Ground-state bootstrap of a chain of quartic oscillators

On the whole of ℝ⁴, with ħ = 1, H = 0.5p_x² + p_y² + 0.5p_z² + 0.5p_w² + V and
  V = (x² + y² + z² + w²) + (x⁴ + y⁴ + z⁴ + w⁴) + 0.25[(x − y)⁴ + (y − z)⁴ + (z − w)⁴].
Bound the ground energy E₀ on both sides.

Bounds, including derived ones, are rounded outwards (lower ones down, upper ones up). Widths, growth factors and percentages come from the printed numbers, and keep two significant digits.

Expanded, V = 1.25x⁴ − x³y + 1.5x²y² − xy³ + 1.5y⁴ − y³z + 1.5y²z² − yz³ + 1.5z⁴ − z³w + 1.5z²w² − zw³ + 1.25w⁴ + x² + y² + z² + w². The ground state is invariant under (x, y, z, w) → (−x, −y, −z, −w). The partial derivatives of V are
  V_x = 5x³ − 3x²y + 3xy² − y³ + 2x
  V_y = −x³ + 3x²y − 3xy² + 6y³ − 3y²z + 3yz² − z³ + 2y
  V_z = −y³ + 3y²z − 3yz² + 6z³ − 3z²w + 3zw² − w³ + 2z
  V_w = −z³ + 3z²w − 3zw² + 5w³ + 2w
Stationarity, ⟨[H, O]⟩ = 0, gives
  O = xp_x: ⟨p_x²⟩ = 5⟨x⁴⟩ − 3⟨x³y⟩ + 3⟨x²y²⟩ − ⟨xy³⟩ + 2⟨x²⟩
  O = yp_y: ⟨p_y²⟩ = −0.5⟨x³y⟩ + 1.5⟨x²y²⟩ − 1.5⟨xy³⟩ + 3⟨y⁴⟩ − 1.5⟨y³z⟩ + 1.5⟨y²z²⟩ − 0.5⟨yz³⟩ + ⟨y²⟩
  O = zp_z: ⟨p_z²⟩ = −⟨y³z⟩ + 3⟨y²z²⟩ − 3⟨yz³⟩ + 6⟨z⁴⟩ − 3⟨z³w⟩ + 3⟨z²w²⟩ − ⟨zw³⟩ + 2⟨z²⟩
  O = wp_w: ⟨p_w²⟩ = −⟨z³w⟩ + 3⟨z²w²⟩ − 3⟨zw³⟩ + 5⟨w⁴⟩ + 2⟨w²⟩
  O = 2xp_y − yp_x: −2⟨x⁴⟩ + ⟨x³y⟩ − 3⟨x²y²⟩ + 9⟨xy³⟩ − 6⟨xy²z⟩ + 6⟨xyz²⟩ − 2⟨xz³⟩ + ⟨y⁴⟩ + 2⟨xy⟩ = 0
  O = xp_z − zp_x: −5⟨x³z⟩ + 3⟨x²yz⟩ − ⟨xy³⟩ − 3⟨xyz²⟩ + 6⟨xz³⟩ − 3⟨xz²w⟩ + 3⟨xzw²⟩ − ⟨xw³⟩ + ⟨y³z⟩ = 0
So E₀ = ⟨ε⟩, with ε = 3.75x⁴ − 3x³y + 4.5x²y² − 3xy³ + 4.5y⁴ − 3y³z + 4.5y²z² − 3yz³ + 4.5z⁴ − 3z³w + 4.5z²w² − 3zw³ + 3.75w⁴ + 2x² + 2y² + 2z² + 2w².

Every state has ⟨O†O⟩ ≥ 0, and the ground state also has ⟨O†[H, O]⟩ ≥ 0, as O cannot lower its energy. For O = ∂_x + W, with a polynomial W, these are ⟨P⟩ ≥ 0 and ⟨N⟩ ≥ 0, where
  P = xV_x + W² − W_x, N = ½V_xx − 2WV_x + 0.5W_x² + W_y² + 0.5W_z² + 0.5W_w², and likewise in the other variables, with their own ⟨p²⟩ from above as the first term of P.

From below:
  O = ∂_x + 2x − 0.1y: P₁ = 5x⁴ − 3x³y + 3x²y² − xy³ + 6x² − 0.4xy + 0.01y² − 2
  O = ∂_y − 0.1x + 1.6y − 0.1z: P₂ = −0.5x³y + 1.5x²y² − 1.5xy³ + 3y⁴ − 1.5y³z + 1.5y²z² − 0.5yz³ + 0.01x² − 0.32xy + 0.02xz + 3.56y² − 0.32yz + 0.01z² − 1.6
  O = ∂_z − 0.1y + 2.2z − 0.1w: P₃ = −y³z + 3y²z² − 3yz³ + 6z⁴ − 3z³w + 3z²w² − zw³ + 0.01y² − 0.44yz + 0.02yw + 6.84z² − 0.44zw + 0.01w² − 2.2
  O = ∂_w − 0.1z + 1.9w: P₄ = −z³w + 3z²w² − 3zw³ + 5w⁴ + 0.01z² − 0.38zw + 5.61w² − 1.9
  ε − 0.5P₁ − P₂ − 0.5P₃ − 0.5P₄ = 1.25x⁴ − x³y + 1.5x²y² − xy³ + 1.5y⁴ − y³z + 1.5y²z² − yz³ + 1.5z⁴ − z³w + 1.5z²w² − zw³ + 1.25w⁴ − 1.01x² + 0.52xy − 0.02xz − 1.57y² + 0.54yz − 0.01yw − 1.435z² + 0.41zw − 0.81w² + 4.65
This is 3.87 plus a sum of squares, whose exact Gram matrix has size 10.
Hence E₀ ≥ 3.87.

From above:
  O = ∂_x + 2.8x − 0.1y: N₅ = −28x⁴ + 17.8x³y − 17.4x²y² + 6.2xy³ − 0.2y⁴ − 3.7x² − 2.6xy + 1.5y² + 4.93
  O = ∂_y − 0.1x + 2.3y − 0.1z: N₆ = −0.2x⁴ + 5.2x³y − 0.2x³z − 14.4x²y² + 0.6x²yz + 15xy³ − 1.2xy²z + 0.6xyz² − 0.2xz³ − 27.6y⁴ + 15y³z − 14.4y²z² + 5.2yz³ − 0.2z⁴ + 1.5x² − 2.6xy − 0.2y² − 2.6yz + 1.5z² + 6.3
  O = ∂_z − 0.1y + 3z − 0.1w: N₇ = −0.2y⁴ + 6.6y³z − 0.2y³w − 18.6y²z² + 0.6y²zw + 19.2yz³ − 1.2yz²w + 0.6yzw² − 0.2yw³ − 36z⁴ + 19.2z³w − 18.6z²w² + 6.6zw³ − 0.2w⁴ + 1.5y² − 2.6yz − 3z² − 2.6zw + 1.5w² + 5.515
  O = ∂_w − 0.1z + 2.8w: N₈ = −0.2z⁴ + 6.2z³w − 17.4z²w² + 17.8zw³ − 28w⁴ + 1.5z² − 2.6zw − 3.7w² + 4.925
  −ε − 0.2N₅ − 0.25N₆ − 0.18N₇ − 0.2N₈ = 1.9x⁴ − 1.86x³y + 0.05x³z + 2.58x²y² − 0.15x²yz − 1.99xy³ + 0.3xy²z − 0.15xyz² + 0.05xz³ + 2.476y⁴ − 1.938y³z + 0.036y³w + 2.448y²z² − 0.108y²zw − 1.756yz³ + 0.216yz²w − 0.108yzw² + 0.036yw³ + 2.07z⁴ − 1.696z³w + 2.328z²w² − 1.748zw³ + 1.886w⁴ − 1.635x² + 1.17xy − 2.52y² + 1.118yz − 2.135z² + 0.988zw − 1.53w² − 4.5387
This is −5.7 plus a sum of squares, whose exact Gram matrix has size 10.
Hence E₀ ≤ 5.7.

Give weight 1 to x, y, z and w and weight 2 to each momentum. Both conditions, for all O up to a total weight, and stationarity, for products of two such O, form a semidefinite program in the moments. Its least and greatest ⟨H⟩ bound E₀, and its duals are checked exactly. The width between the bounds is relative to the zero-point energy, E₀ − min V ≈ 4.62.

constraints | free moments | lower | upper | width | seconds
⟨V⟩ with position moments only | 45 | 0 | none | — | 0.03
weight 2, without ⟨O†[H, O]⟩ ≥ 0 | 39 | 4.00 | none | — | 0.05
weight 2 (19 operators) | 39 | 4.00 | 5.58 | 0.34 | 0.09
weight 3 (55 operators) | 143 | 4.6177 | 4.671 | 0.012 | 4

Trial states give E₀ ≤ 4.665 (Hartree product) and E₀ ≤ 4.6211 (15 oscillator states a variable).

With constraints left out at weight 3, each bound's distance from the opposite end of the best interval, [4.6177, 4.6211], grows by the factor in brackets:

restriction | lower | upper
no O above weight 2 mixes variables | 4.564 (×17) | 4.74 (×2.3)
⟨O†[H, O]⟩ ≥ 0 only to weight 2, stationarity kept | 4.00 (×180) | 5.58 (×18)

The same constraints bound other means. The further columns are uncertified.

mean of | certified at weight 3 | a loose optimum at weight 2, without ⟨O†[H, O]⟩ ≥ 0 | Hartree product state
x² | [0.2106, 0.2156] | 0.2521 | 0.21
y² | [0.2607, 0.2680] | 0.32 | 0.26
z² | [0.1972, 0.2020] | 0.23 | 0.19
w² | [0.2125, 0.2177] | 0.26 | 0.21
xy | [0.0198, 0.0249] | 0.018 | 0 within 10⁻⁴
zw | [0.0166, 0.0210] | 0.015 | 0 within 10⁻⁴
yw | [0.0001, 0.0053] | 0.0027 | 0 within 10⁻⁴
x⁴ | [0.1285, 0.1343] | 0.06869 | 0.12
p_x² | [1.183, 1.201] | 1.00 | 1.20

The loose optimum has ⟨x⁴⟩/⟨x²⟩² = 1.08, while the true ratio is in [2.76, 3.03]. A Gaussian with variances 0.21, 0.25, 0.19 and 0.21 gives E₀ ≤ 4.6927, above the best upper bound by 1.5% of the zero-point energy. The harmonic approximation min V + ½Σω, with min V ≈ 0 and ω ≈ 1.41, 1.41, 1.41, 2, gives 3.115, which is provably too low.